# A lower bound from sets of anticommuting Pauli strings: one O–F σ bond and one lone pair of oxygen difluoride with its O–F3 bond stretched to 1.80 Å

Oxygen difluoride (F₂O, SMILES FOF, with its heavy atoms numbered from the left), with its O–F3 bond stretched from 1.37 to 1.80 Å. Bond lengths in Å: F1–O 1.37. We keep 4 electrons in 3 atom-centred combinations of RHF/cc-pVDZ orbitals, and freeze the other 22. They are 1 = sp(F1→O), 2 = sp(O→F1), 3 = p(O). Only the Coulomb integrals (pp|qq) and the larger exchange integrals (pq|pq) are kept, and the mean field of the others is included in h.

H = Σ h_pq E_pq + ½ Σ (pq|rs) (E_pq E_rs − δ_qr E_ps), where E_pq = a†_p↑ a_q↑ + a†_p↓ a_q↓. It is defined by these rounded integrals, in units of 10 millihartree, with h_pq = h_qp and (pq|rs) = (qp|rs) = (rs|pq). Any others are zero.
h11 = −239, h22 = −288, h33 = −266, h12 = −38
(11|11) = 106, (11|22) = 51, (11|33) = 41, (22|22) = 94, (22|33) = 78, (33|33) = 84
(23|23) = 6

Proved bounds are rounded outwards, and the gaps between them come from the printed numbers. Means, estimates and other approximate numbers below are rounded one at a time, so a list of them can miss its exact total in the last digit, and one that shows as zero may just be small. The bounds and gains that are used to compare choices come from unrounded coefficients, so a proof with rounded ones can differ from them. Choices that are combined are tuned again together, so their gains do not simply add.

The aim is to bound the lowest energy E with two up and two down electrons from below, mainly by using which terms of H anticommute.

## Pauli strings

Give each spin orbital a qubit, and write a string as its 3 up qubits, a dot and its 3 down qubits. The Jordan–Wigner mapping turns an occupation into (1 − Z)/2, and a hop a†_p a_q + a†_q a_p into (XZ…ZX + YZ…ZY)/2, running from p to q. With fixed numbers of up and down electrons, exchanging X and Y in a half that has an even number of each, as all of ours do, leaves a string's mean unchanged, and so does exchanging the two halves, in a ground state that is even or odd under reversing all spins. So we may add up the coefficients of such equivalent strings, and later use whichever of them is convenient. Then E is the mean, in that ground state, of
−555 + 94 ZII·III + 115 IZI·III + 108 IIZ·III + 25.5 ZZI·III + 20.5 ZIZ·III + 26.5 ZII·ZII + 25.5 ZII·IZI + 20.5 ZII·IIZ + 36 IZZ·III + 23.5 IZI·IZI + 39 IZI·IIZ + 21 IIZ·IIZ − 76 XXI·III + 6 IXX·IXX

Each string P has P² = 1, so 1 ± P = (1 ± P)²/2 is a square. Bounding every string by itself gives E ≥ −555 − 637 = −1192.

## A trial state

H is small enough to diagonalize numerically, so we use the ground state and its energy to choose a short trial state, allowing up to nine configurations and 36 determinants in all. For an upper bound, mix these configurations, where |↑↓2⟩ means a†_1↑ a†_2↓ a†_3↑ a†_3↓ acting on the vacuum, and so on:
φ1 = |↑↓2⟩ − |↓↑2⟩
φ2 = |202⟩
φ3 = |022⟩
The determinant |↑↓2⟩ has the energy −239 − 288 − 2·266 + 84 + 51 + 2·41 + 2·78 − 6 = −692. By the Slater–Condon rules, the lower triangle of ⟨φi|H + 692|φj⟩ is
φ1: 0
φ2: −76, 36
φ3: −76, 0, 62
Take ψ = 20 φ1 + 17 φ2 + 13 φ3. Then ⟨ψ|H + 692|ψ⟩ = −70318 and ⟨ψ|ψ⟩ = 1258, so E ≤ −692 − 70318/1258 ≤ −747.89.

## Using the numbers of electrons

A term c P wastes |c| + c ⟨P⟩, which we work out, like the later slacks and sums of squares, from unrounded means. In ψ, the strings with only Z waste about 434.6, and the others waste 9.5. But the numbers of electrons are fixed, so
M↑ = 1 + ZII·III + IZI·III + IIZ·III
is zero. So we can add ½ (M B + B M) for any B, which is the product M B without the pairs of strings that anticommute. Each string in B adds its coefficient to all its products with a single Z, so it can reduce several of them at once. We can also subtract a product (1 ± P)(1 ± P′) of commuting strings, which is a square, and wastes little if one factor nearly vanishes in ψ. We let B have a constant, each single Z and each hop with a nonzero (pq|rr), and allow every product in which P and P′ are single Z, or are ZZ that share a Z. We expect good multiples to cancel the strings whose signs are wrong for ψ, and to leave large ones with the right sign, as the next step will need those. To find the multiples, we don't use ψ, but look ahead, and tune them for a high bound together with sets of anticommuting strings of any size, with a small penalty on the products. We keep those multiples throughout, though others may suit single strings or pairs better. With multiples that were tuned numerically, together with anticommuting sets, adding
M↑ (−68.5 − 5 ZII·III − 20.5 IZI·III − 15.5 IIZ·III − 13 III·ZII − 21 III·IZI − 18 III·IIZ)
and subtracting
3.75(1 + ZII·III)(1 + III·ZII) + 2.5(1 + IZI·III)(1 + III·IZI) + 3(1 + IIZ·III)(1 + III·IIZ)
leaves the constant −673.75 and these strings.

| string | coefficient | mean in ψ |
| --- | --- | --- |
| ZII·ZII | 9.75 | −0.27 |
| ZII·IZI | −8.5 | 0.27 |
| ZII·IIZ | −10.5 | 0.10 |
| XXI·III | −76 | 0.95 |
| IXX·IXX | 6 | 0.00 |

The products waste about 4.3. Now the strings with only Z waste about 22.8 and the others 9.5, and bounding each by itself gives E ≥ −673.75 − 110.75 = −784.5.

## Pairs of anticommuting strings

Two strings anticommute when the number of places at which they have different letters, neither of them I, is odd. If all the strings in A = Σ c P anticommute with each other, their cross terms cancel and A² = Σ c². So for any r ≥ √(Σ c²), r + A ≥ (r + A)²/2r ≥ 0, and the whole set costs r in place of Σ |c|. We take r to be that root, rounded up. A small term x that joins a large term z then adds only about x²/2z. So we expect a string whose mean is small to do best with a partner that is large and already has the right sign. A large string can be divided among several sets, and it is best divided in proportion to the sizes of its partners.

Searching numerically through the six inequivalent pairs for the best bound, and then dropping any that add little, gives these.

| set | r | slack in ψ |
| --- | --- | --- |
| 9.75 ZII·ZII − 21.3 XXI·III | 23.43 | 0.46 |
| −8.5 ZII·IZI − 18.6 XXI·III | 20.46 | 0.41 |
| −10.5 ZII·IIZ − 23 XXI·III | 25.29 | 2.35 |
| −13.1 XXI·III + 6 IYY·IXX | 14.41 | 1.91 |

Hence E ≥ −673.75 − 23.43 − 20.46 − 25.29 − 14.41 = −757.34.

## Larger sets

The same square shows that the means of anticommuting strings obey the uncertainty relation Σ ⟨P⟩² ≤ 1. The bound above, with its best shares, would be reached if each string had the mean −c/r of its set, or ±1 outside any set. A larger set can help only if those means break the relation. Repeat the numerical search, with sets of any size. Its result includes two larger sets. The table has those. The last column is what each would add alone to the pairs' bound (computed, not proved).

| source | strings | means that reach the bound | their sum of squares | the same sum in ψ | gain |
| --- | --- | --- | --- | --- | --- |
| the search | ZII·IIZ, XXI·III, IYY·IXX | 0.42, 0.91, −0.42 | 1.17 | 0.92 | 1.7 |
| the search | ZII·IZI, XXI·III, IYY·IXX | 0.42, 0.91, −0.42 | 1.17 | 0.98 | 1.6 |

In full, that search gives these sets.

| set | r | slack in ψ |
| --- | --- | --- |
| 9.75 ZII·ZII − 25 XXI·III | 26.84 | 0.34 |
| −8.5 ZII·IZI − 22.8 XXI·III + 2.7 IYY·IXX | 24.49 | 0.43 |
| −10.5 ZII·IIZ − 28.2 XXI·III + 3.3 IYY·IXX | 30.28 | 2.38 |

Hence E ≥ −673.75 − 26.84 − 24.49 − 30.28 = −755.36.

## Result

So −755.36 ≤ E ≤ −747.89 is proved for this Hamiltonian. The window is 7.47 wide (about 75 millihartree). Diagonalizing in floating point gives E ≈ −747.99, which isn't part of the proof.